The head of the 3 ← 0 band of ⁸⁰Se²H⁺

For the ³Σ⁻ state of ⁸⁰Se²H⁺, with electron spin ignored, let ρ = r/(1.49 Å) > 0 be the scaled bond length and z = 1 − 1/ρ. At rotational quantum number J, in cm⁻¹,

H_J = 3.865(−d²/dρ² + J(J + 1)/ρ²) + V, V = 179700z² − 81000z³ − 180000z⁴ − 171000z⁵ + 850000z⁶.

The constant B = 3.865 belongs to the reduced mass 1.9646 u. V was fitted to CCSD(T)/def2-TZVPP energies from 1.20 to 2.10 Å (rms error 10 cm⁻¹ about its unrounded minimum) and made to keep a single well outside that range; the rounded numbers define H_J.

Its eigenvalues are E(v, J), v = 0, 1, …. The R branch has lines R(J) = E(3, J + 1) − E(0, J). Find a J at which they stop rising and turn back, and prove it. All claims are about this model, not about experiment.

Bounds, including derived ones, are rounded outwards (lower ones down, upper ones up). Widths come from the rounded bounds, not all of which are printed.

An uncertified grid solution has rotational constants B₀ = 3.8255 and B₃ = 3.5842. With m = J + 1 the lines are then near 4716.27 + 7.4097m − 0.2413m², highest at J ≈ 14.4. The centrifugal term −4Dm³, with D = 3.865²/179700 = 8.31×10⁻⁵, moves this to 13.9, and the grid's own lines peak at J = 14. A proof needs opposite signs for

R(14) − R(13) = E(3, 15) − E(3, 14) − E(0, 14) + E(0, 13),
R(15) − R(14) = E(3, 16) − E(3, 15) − E(0, 15) + E(0, 14).

Upper bounds alone decide neither. Sharp lower bounds up to v = 3 need a rough one on v = 4. Sturm's theorem gives V ≥ 125000(z + 0.0008)² − 1 on z < 1. This Kratzer potential has the exact levels 125000·1.0008²·(1 − g/n²) − 1, with g = 125000/3.865 = 32341.5265 and n = v + ½ + √(g + (J + ½)²). Hence E(4, 13) ≥ 6688 (n = 184.843496), E(4, 14) ≥ 6788 (n = 184.921109), E(4, 15) ≥ 6894 (n = 185.004229) and E(4, 16) ≥ 7007 (n = 185.092847).

At J = 15, the 4 functions ρ^(209.5 + k) exp(−203ρ), k = 0, 1, 2, 3, have Ritz values θ = 1740.699, 3341.229, 4894.809, 6401.952, rounded up. The residuals (H − θᵢ)φᵢ of the Ritz vectors have the Gram matrix

G ≈ [197.347, −704.650, −12.9473, 89.7327; −704.650, 2653.47, −954.248, 176.091; −12.9473, −954.248, 7330.08, −2956.41; 89.7327, 176.091, −2956.41, 13360.1].

The distances to 6894 are d = 5153.30, 3552.77, 1999.19, 492.049. Lehmann's lower bounds are the eigenvalues of the matrix form of Temple's formula,

θᵢδᵢⱼ − Gᵢⱼ/√(dᵢdⱼ) ≈ [1740.660, 0.165, 0.004, −0.056; 0.165, 3340.481, 0.358, −0.133; 0.004, 0.358, 4891.142, 2.981; −0.056, −0.133, 2.981, 6374.799],

namely E(0, 15) ≥ 1740.659, E(1, 15) ≥ 3340.481, E(2, 15) ≥ 4891.135 and E(3, 15) ≥ 6374.805.

The table's first two rows take their upper bounds from ρ^209.5 to ρ^212.5, times exp(−203ρ), and each later row adds one power at either end. Widths of enclosures are relative to 2B = 7.73, the spacing of lines near the band's origin. Bounds that are not printed are kept to 6 decimals. Lehmann's times leave out optimizing the Kratzer potential and the exponents.

lower bounds | width of E(0, 15) | width of E(3, 15) | R(14) − R(13) | R(15) − R(14) | time
Kratzer | 1720% | 10300% | [−930, 932] | [−929, 930] | 200 ms
Lehmann, 4 functions | 0.52% | 351% | [−28, 29] | [−29, 27] | 30 ms
Lehmann, 6 functions | 0.00065% | 322% | [−25, 26] | [−25, 25] | 30 ms
Lehmann, 8 functions | 5.2×10⁻⁵% | 0.35% | [0.173, 0.224] | [−0.346, −0.285] | 30 ms
Lehmann, 10 functions | 1.3×10⁻⁵% | 0.17% | [0.186, 0.213] | [−0.328, −0.299] | 40 ms
Lehmann, 12 functions | 1.3×10⁻⁵% | 0.00063% | [0.19984, 0.19996] | [−0.313032, −0.312938] | 50 ms

Both signs are first decided with 8 functions. The last row gives

J | E(0, J) | E(3, J + 1) | R(J)
13 | [1520.809200, 1520.809201] | [6292.599335, 6292.599392] | [4771.790134, 4771.790192]
14 | [1627.017039, 1627.017040] | [6399.007081, 6399.007130] | [4771.990041, 4771.990091]
15 | [1740.667147, 1740.667148] | [6512.344207, 6512.344250] | [4771.677059, 4771.677103]

So the R branch of ⁸⁰Se²H⁺ turns back at J = 14, about 55.7 cm⁻¹ above the band's origin. Both estimates name the right line.

Gaps and ratios use the printed bounds unless stated. Intermediate decimals and uncertified values are each rounded from full precision.